A Jastrow factor for the transverse-field Ising model on an open chain of four sites

Each site has a spin ½ with Pauli matrices X, Y, Z, and a string is a product of these. Enclose the lowest eigenvalue E₀ of
  (a) H = −Z₁Z₂ − Z₂Z₃ − Z₃Z₄ − 4X₁ − 4X₂ − 4X₃ − 4X₄
  (b) H = Z₁Z₂ + Z₂Z₃ + Z₃Z₄ − X₁ − X₂ − X₃ − X₄
  (c) H = 2Z₁Z₂ + 2Z₂Z₃ + 2Z₃Z₄ − X₁ − 2X₂ − 2X₃ − X₄

Bounds are rounded outwards (lower ones down, upper ones up). Percentages come from the rounded numbers as printed.

(a) Call a bond broken if its ZZ term is positive, and let ψ be the product of a factor x for each broken bond. No off-diagonal element of H is positive, so the least value of Hψ/ψ is a lower bound (Barta). Flipping a spin multiplies ψ by x for each of its bonds that breaks, and by 1/x for each that heals. Divide the size of each ZZ coupling into shares for its first and second site. Then Hψ/ψ is a sum over sites of a field term, the coefficient of X times those factors, and a bond term, the shares of the broken bonds minus those of the others. Each site can be minimized separately. Take
bond | x | shares of its two sites
1–2 | 7/8 | 1/2, 1/2
2–3 | 7/8 | 1/2, 1/2
3–4 | 7/8 | 1/2, 1/2
Each line names a site's bonds, and gives its field term plus its bond term for every pattern, in binary order with 1 for broken (00, 01, 10, 11 for two bonds):
  sites 1 (1–2) and 4 (3–4), x = (7/8), shares (1/2): −7/2 − 1/2, −32/7 + 1/2; least −57/14
  sites 2 (1–2, 2–3) and 3 (2–3, 3–4), x = (7/8, 7/8), shares (1/2, 1/2): −49/16 − 1, −4, −4, −256/49 + 1; least −207/49
So E₀ ≥ −57/14 − 207/49 − 207/49 − 57/14 = −813/49 ≥ −16.5919.

For an upper bound, take these blocks side by side (unnormalized, with Z = 1 on ↑):
  7|↑↑⟩ + 6|↑↓⟩ + 6|↓↑⟩ + 7|↓↓⟩ on sites 1 and 2, with ⟨X₁⟩ = ⟨X₂⟩ = 84/85, ⟨Z₂⟩ = 0, ⟨Z₁Z₂⟩ = 13/85
  7|↑↑⟩ + 6|↑↓⟩ + 6|↓↑⟩ + 7|↓↓⟩ on sites 3 and 4, with ⟨X₃⟩ = ⟨X₄⟩ = 84/85, ⟨Z₃⟩ = 0, ⟨Z₃Z₄⟩ = 13/85
A term's mean is the product of its parts' means in the blocks. This gives ⟨H⟩ = −13/85 − 13/85 − 4·(84/85) − 4·(84/85) − 4·(84/85) − 4·(84/85) = −274/17 ≤ −16.1176.

Hence −16.5919 ≤ E₀ ≤ −16.1176, a gap of 2.9% of the trial energy's depth below the spectrum's mean (at 0). Numerically (uncertified) E₀ ≈ −16.1877, so the lower bound has 85% of the slack.

(b) Take
bond | x | shares of its two sites
1–2 | 3/5 | 1/2, 1/2
2–3 | 3/4 | 1/2, 1/2
3–4 | 3/5 | 1/2, 1/2
The site terms are
  sites 1 (1–2) and 4 (3–4), x = (3/5), shares (1/2): −3/5 − 1/2, −5/3 + 1/2; least −7/6
  site 2 (1–2, 2–3), x = (3/5, 3/4), shares (1/2, 1/2): −9/20 − 1, −4/5, −5/4, −20/9 + 1; least −29/20
  site 3 (2–3, 3–4), x = (3/4, 3/5), shares (1/2, 1/2): −9/20 − 1, −5/4, −4/5, −20/9 + 1; least −29/20
So E₀ ≥ −7/6 − 29/20 − 29/20 − 7/6 = −157/30 ≥ −5.2334.

For an upper bound, start from the state with X₁ = X₂ = X₃ = X₄ = 1. With c = cos θ and s = sin θ, U = exp(iθG/2) has U†PU = cP + i·sPG if P anticommutes with G. Apply U in turn for
  G = Y₃Z₄, c₁ = 15/17, s₁ = −8/17
  G = Y₂Z₃, c₂ = 15/17, s₂ = −8/17
  G = Y₁Z₂, c₃ = 15/17, s₃ = −8/17
Only products of the fixed strings have nonzero means in the starting state, so ⟨Z₁Z₂⟩ = s₃ = −8/17, ⟨Z₂Z₃⟩ = s₂ = −8/17, ⟨Z₃Z₄⟩ = s₁ = −8/17, ⟨X₁⟩ = c₃ = 15/17, ⟨X₂⟩ = c₂c₃ = 225/289, ⟨X₃⟩ = c₁c₂ = 225/289, ⟨X₄⟩ = c₁ = 15/17. This gives ⟨H⟩ = −8/17 − 8/17 − 8/17 − 15/17 − 225/289 − 225/289 − 15/17 = −1368/289 ≤ −4.7335.

Hence −5.2334 ≤ E₀ ≤ −4.7335, a gap of 11% of the trial energy's depth below the spectrum's mean (at 0). Numerically E₀ ≈ −4.7588, so the lower bound has 95% of the slack.

(c) Take
bond | x | shares of its two sites
1–2 | 1/2 | 3/4, 5/4
2–3 | 4/5 | 1, 1
3–4 | 1/2 | 5/4, 3/4
The site terms are
  sites 1 (1–2) and 4 (3–4), x = (1/2), shares (3/4): −1/2 − 3/4, −2 + 3/4; least −5/4
  site 2 (1–2, 2–3), x = (1/2, 4/5), shares (5/4, 1): −4/5 − 9/4, −5/4 − 1/4, −16/5 + 1/4, −5 + 9/4; least −61/20
  site 3 (2–3, 3–4), x = (4/5, 1/2), shares (1, 5/4): −4/5 − 9/4, −16/5 + 1/4, −5/4 − 1/4, −5 + 9/4; least −61/20
So E₀ ≥ −5/4 − 61/20 − 61/20 − 5/4 = −43/5 = −8.6.

For an upper bound, take these blocks side by side:
  |↑↑⟩ + |↑↓⟩ + 4|↓↑⟩ + |↓↓⟩ on sites 1 and 2, with ⟨X₁⟩ = ⟨X₂⟩ = 10/19, ⟨Z₂⟩ = 15/19, ⟨Z₁Z₂⟩ = −15/19
  |↑↑⟩ + |↑↓⟩ + 4|↓↑⟩ + |↓↓⟩ on sites 3 and 4, with ⟨X₃⟩ = ⟨X₄⟩ = 10/19, ⟨Z₃⟩ = ⟨Z₃Z₄⟩ = −15/19
This gives ⟨H⟩ = 2·(−15/19) + 2·(15/19)·(−15/19) + 2·(−15/19) − 10/19 − 2·(10/19) − 2·(10/19) − 10/19 = −2730/361 ≤ −7.5623.

Hence −8.6 ≤ E₀ ≤ −7.5623, a gap of 14% of the trial energy's depth below the spectrum's mean (at 0). Numerically E₀ ≈ −7.9053, so the lower bound has 67% of the slack.